Magnetization steps of spins 5/2 on an open chain of 8

All 8 sites have spin s = 5/2. H = Σ J Sᵢ·Sⱼ over 7 bonds:
J = 1 on 1–2, 2–3, 3–4, 4–5, 5–6, 6–7, 7–8
Bound the lowest energy E(S) of each total spin. With M the total Sᶻ, which M are provably the ground state's in H − hM?

Bounds on E(S) are rounded outwards (lower ones down, upper ones up), and the largest ε is rounded up. Gaps, steps and percentages come from the printed numbers.

The polarized state has E(20) = 7×6.25 = 43.75. A magnon Σ uᵢS⁻ᵢ lowers this by ε if εuᵢ = Σⱼ J sⱼ(uᵢ − uⱼ). Here Σⱼ J sⱼ is 2.5 on {1,8} and 5 on {2…7}, which leads to ε(ε − 5)(ε² − 10ε + 25/2)(ε⁴ − 20ε³ + 125ε² − 250ε + 625/8) = 0. The largest ε is the top root of ε⁴ − 20ε³ + 125ε² − 250ε + 625/8, just under 9.6194. With each spin split into 2s spins 1/2, magnons are bosons whose hard cores and SᶻSᶻ repulsion (J > 0) only raise the energy, so E(20 − k) ≥ 43.75 − 9.6194k, and ε is the saturation field.

For S = 4, split H − 0.3M into solvable pieces, whose minima add up to a lower bound. S(A) sums the spins on the sites A, and a ⊗ b → c gives the sizes of two spins and of their sum. M′ is a piece's own M:
  0.2 S₁·S₂ − 0.3M′ is least at 5/2 ⊗ 5/2 → 1: 0.2×(−7.75) − 0.3×1 = −1.85; likewise S₇·S₈
  0.3 S₃·S₄ − 0.3M′ is least at 5/2 ⊗ 5/2 → 0: 0.3×(−8.75) − 0.3×0 = −2.625; likewise S₅·S₆
  0.8 S₂·S(1,3) is least at 5/2 ⊗ 5 → 5/2: 0.8×(−15) = −12; likewise S₇·S(6,8)
  0.2 S₃·S(2,4) is least at 5/2 ⊗ 5 → 5/2: 0.2×(−15) = −3; likewise S₆·S(5,7)
  0.5 S₄·S(3,5) is least at 5/2 ⊗ 5 → 5/2: 0.5×(−15) = −7.5; likewise S₅·S(4,6)
Bonds in several pieces get their full J: 0.8 + 0.2 = 1 on 1–2, 2–3; 0.5 + 0.3 + 0.2 = 1 on 3–4; 2×0.5 = 1 on 4–5 (and bonds equivalent by symmetry). The pieces' fields total 0.3 on every site. The sum is −2×1.85 − 2×2.625 − 2×12 − 2×3 − 2×7.5 = −53.95, so at M = S, E(S) ≥ −53.95 + 0.3S.

A moment bound minimizes ⟨H⟩ requiring only ⟨O†O⟩ ≥ 0 for spin polynomials O of a given degree (at degree 3, scalars and vectors on connected sites), and that S² acts as S(S+1) in the moments used. From degree 2 it also uses two facts about a sector's lowest state: ⟨[H, Sᵢ·Sⱼ×Sₖ]⟩ = 0, and ⟨[O, [H, O]]⟩ ≥ 0 for O = Σ c Sᵢ·Sⱼ. At S = 4 the sizes are 16 (<0.1 s), 230 (0.1 s) and 432 (0.3 s) moments. Certified bounds on E(S), with the pieces retuned for each S:
S | multiplets | magnons ≥ | pieces ≥ | degree 1 ≥ | degree 2 ≥ | degree 3 ≥ | trial ≤
19 | 7 | 34.130 | 33.750 | 19.161 | 33.976 | 34.130 | 34.131
18 | 28 | 24.511 | 23.750 | 10.527 | 24.829 | 25.058 | 25.088
17 | 84 | 14.891 | 13.750 | 2.417 | 16.263 | 16.549 | 16.598
16 | 210 | 5.272 | 5.250 | −5.180 | 8.250 | 8.574 | 8.639
15 | 462 | −4.347 | −3.250 | −12.274 | 0.770 | 1.120 | 1.199
14 | 916 | −13.967 | −11.250 | −18.875 | −6.192 | −5.824 | −5.734
13 | 1660 | −23.586 | −17.875 | −24.988 | −12.646 | −12.268 | −12.169
12 | 2779 | −33.206 | −24.500 | −30.619 | −18.601 | −18.221 | −18.115
11 | 4333 | −42.825 | −30.500 | −35.772 | −24.066 | −23.690 | −23.580
10 | 6328 | −52.444 | −36.050 | −40.448 | −29.047 | −28.682 | −28.569
9 | 8680 | −62.064 | −40.917 | −44.647 | −33.548 | −33.199 | −33.084
8 | 11,200 | −71.683 | −44.917 | −48.367 | −37.568 | −37.241 | −37.126
7 | 13,600 | −81.303 | −48.393 | −51.599 | −41.102 | −40.804 | −40.689
6 | 15,520 | −90.922 | −51.250 | −54.337 | −44.138 | −43.874 | −43.762
5 | 16,576 | −100.541 | −52.250 | −56.574 | −46.650 | −46.423 | −46.321
4 | 16,429 | −110.161 | −52.750 | −58.314 | −48.594 | −48.409 | −48.326
3 | 14,875 | −119.780 | −53.000 | −59.589 | −49.941 | −49.804 | −49.746
2 | 11,900 | −129.400 | −53.250 | −60.460 | −50.765 | −50.670 | −50.632
1 | 7700 | −139.019 | −53.500 | −60.996 | −51.217 | −51.150 | −51.129
0 | 2666 | −148.638 | −53.750 | −61.251 | −51.409 | −51.360 | −51.352

Relative to the spectrum's width, about 43.75 + 51.352 = 95.102, the worst gaps to the trial energies are 102% for magnons (at S = 0), 8.2% for pieces (at S = 9), 16% for degree 1 (at S = 19), 0.51% for degree 2 (at S = 11) and 0.12% for degree 3 (at S = 7).

M = S is lowest wherever its trial energy − hS is below the lower bound − hS′ of every other spin S′. That proves these steps below saturation:
  M = 0 between h = 0 and −51.15 + 51.352 = 0.202
  M = 1 between h = −51.129 + 51.36 = 0.231 and −50.67 + 51.129 = 0.459
  M = 2 between h = −50.632 + 51.15 = 0.518 and −49.804 + 50.632 = 0.828
  M = 3 between h = −49.746 + 50.67 = 0.924 and −48.409 + 49.746 = 1.337
  M = 4 between h = −48.326 + 49.804 = 1.478 and −46.423 + 48.326 = 1.903
  M = 5 between h = −46.321 + 48.409 = 2.088 and −43.874 + 46.321 = 2.447
  M = 6 between h = −43.762 + 46.423 = 2.661 and −40.804 + 43.762 = 2.958
  M = 7 between h = −40.689 + 43.874 = 3.185 and −37.241 + 40.689 = 3.448
  M = 8 between h = −37.126 + 40.804 = 3.678 and −33.199 + 37.126 = 3.927
  M = 9 between h = −33.084 + 37.241 = 4.157 and −28.682 + 33.084 = 4.402
  M = 10 between h = −28.569 + 33.199 = 4.63 and −23.69 + 28.569 = 4.879
  M = 11 between h = −23.58 + 28.682 = 5.102 and −18.221 + 23.58 = 5.359
  M = 12 between h = −18.115 + 23.69 = 5.575 and −12.268 + 18.115 = 5.847
  M = 13 between h = −12.169 + 18.221 = 6.052 and −5.824 + 12.169 = 6.345
  M = 14 between h = −5.734 + 12.268 = 6.534 and 1.12 + 5.734 = 6.854
  M = 15 between h = 1.199 + 5.824 = 7.023 and 8.574 − 1.199 = 7.375
  M = 16 between h = 8.639 − 1.12 = 7.519 and 16.549 − 8.639 = 7.91
  M = 17 between h = 16.598 − 8.574 = 8.024 and 25.058 − 16.598 = 8.46
  M = 18 between h = 25.088 − 16.549 = 8.539 and 34.13 − 25.088 = 9.042
  M = 19 between h = 34.131 − 25.058 = 9.073 and 43.75 − 34.131 = 9.619
The widest of these, at 19/20 of the full M, spans 5.7% of the saturation field. The graph is bipartite, so Lieb–Mattis gives S = 0 at h = 0 without any numerics.